Lower bounds from smaller clusters, for charges (+3, +2, −2, −3) of masses (1, 1, 1, 1) in a plane

Four point charges move in a continuous plane, with H = Σ pᵢ²/2mᵢ + Σᵢ<ⱼ qᵢqⱼ/rᵢⱼ and ħ = 1. Particles 1 to 4 have charges +3, +2, −2, −3 and masses 1, 1, 1, 1. E is the bottom of the spectrum, at zero total momentum. Labels such as 13 name groups of particles. Bound E by splitting H.

Bounds are rounded outwards (lower ones down, upper ones up). Gaps, and percentages of them, come from the printed numbers.

If H is split into pieces, E is at least the sum of their ground energies. An attraction −g/r with kinetic energy νk²/2, where the momentum k is conjugate to the separation, has the ground energy −2g²/ν. An isolated pair has ν = 1/mᵢ + 1/mⱼ:
attracting pairs | g | ν | energy alone
13, 24 | 6 | 2 | −36
14 | 9 | 2 | −81
23 | 4 | 2 | −16

Drop the repulsions (12, 34) and divide each particle's kinetic energy equally among its attractions. Rounded down, the pairs get ν₁₃ = ν₁₄ = ν₂₃ = ν₂₄ = 1, so E ≥ −2[2 × 36/1 + 81/1 + 16/1] = −338.00. Better, particle 1 gives 0.28 to 13 and 0.72 to 14; 2 gives 0.32 to 23 and 0.68 to 24; 3 gives 0.68 to 13 and 0.32 to 23; 4 gives 0.72 to 14 and 0.28 to 24. Then ν₁₃ = ν₂₄ = 0.96; ν₁₄ = 1.44; ν₂₃ = 0.64, and E ≥ −2[2 × 36/0.96 + 81/1.44 + 16/0.64] = −312.50.

At zero total momentum p₁ can be eliminated, and any combination Σcₙpₙ with cⱼ − cᵢ = 1 (and c₁ = 0) is conjugate to the separation of i and j. A semidefinite program picks
k₁₃ = 0.45p₂ + p₃ + 0.27p₄, ν₁₃ = 1.436
k₁₄ = 0.59p₂ + 0.41p₃ + p₄, ν₁₄ = 1.763
k₂₃ = −0.55p₂ + 0.45p₃ − 0.1p₄, ν₂₃ = 1.059
k₂₄ = −0.73p₂ − 0.18p₃ + 0.27p₄, ν₂₄ = 1.436
To three decimals, Σνk² is 1.99p₂² + 1.993p₃² + 1.983p₄² + 1.999p₂·p₃ + 1.98p₂·p₄ + 1.986p₃·p₄, and twice the kinetic energy is 2p₂² + 2p₃² + 2p₄² + 2p₂·p₃ + 2p₂·p₄ + 2p₃·p₄. Unrounded, the latter minus the former is positive semidefinite. So E ≥ −2[2 × 36/1.436 + 81/1.763 + 16/1.059] ≥ −222.39.

A triple can also keep part of a repulsion. Each takes a positive part of the kinetic form, which fixes its three ν (rounded here, with their shares of the isolated values; the rest of each is spent in triples that lack that pair). Its energy is at least inf (hφ)/φ for its Hamiltonian h and any φ > 0 (Barta). Here log φ is a polynomial of 255 terms in compactified distances, and Bernstein expansions verify the infimum. With optimized shares:
234 (and likewise 123): potential −2/r₂₃ − 0.9/r₂₄ + 1.02/r₃₄, with ν₂₃ = 0.8338 (42%), ν₂₄ = 0.3751 (19%), ν₃₄ = 0.1357 (6.8%). Its pair 23 alone would have −9.595, and the triple is above −11.080, by a smaller φ of 71 terms.
134 (and likewise 124): potential −5.1/r₁₃ − 4.5/r₁₄ + 4.98/r₃₄, with ν₁₃ = 1.4388 (72%), ν₁₄ = 0.9955 (50%), ν₃₄ = 0.4953 (25%). Its pair 14 alone would have −40.68, and the triple is above −45.080.
So E ≥ −2 × 11.080 − 2 × 45.080 ≥ −112.32.

From above, 200 correlated Gaussians give E ≤ −99.93, in ball arithmetic. Relative to that energy:
pieces | E ≥ | gap | seconds
pairs, equal shares | −338.00 | 238% | –
pairs, tuned shares | −312.50 | 213% | –
pairs, mixed momenta | −222.39 | 123% | 0.02
triples | −112.32 | 12% | 170
Thus −112.32 ≤ E ≤ −99.93, from the row for triples. Triples close 90% of the gap that pairs leave.

The rest is uncertified. The triples' own trial energies add up to −109.30, so up to about 24% of their gap comes from bounding them, and the rest from the splitting. With the repulsions dropped, the best triples would give about −214. In the Gaussian state the repulsion is 58.0 (12, 34), or 47% of the pairs' gap of 122.46. Each triple's mean in that state exceeds its bound. The last column is the loss, relative to |E|, of the best splitting without that triple and its copies.
triple | mean | excess, over all copies | loss without it
234 (×2) | −8.567 | 5.026 | 3.2%
134 (×2) | −41.402 | 7.356 | 60%

The relaxations' optimal ⟨1/r⟩, beside the Gaussian state's:
pairs | coupling | pairs' optimum | triples' optimum | Gaussians
12, 34 | +6 | dropped | 4.8 | 4.83
13, 24 | −6 | 16.7 | 8.6 | 6.59
14 | −9 | 20.4 | 15 | 16.5
23 | −4 | 15.1 | 8.7 | 7.59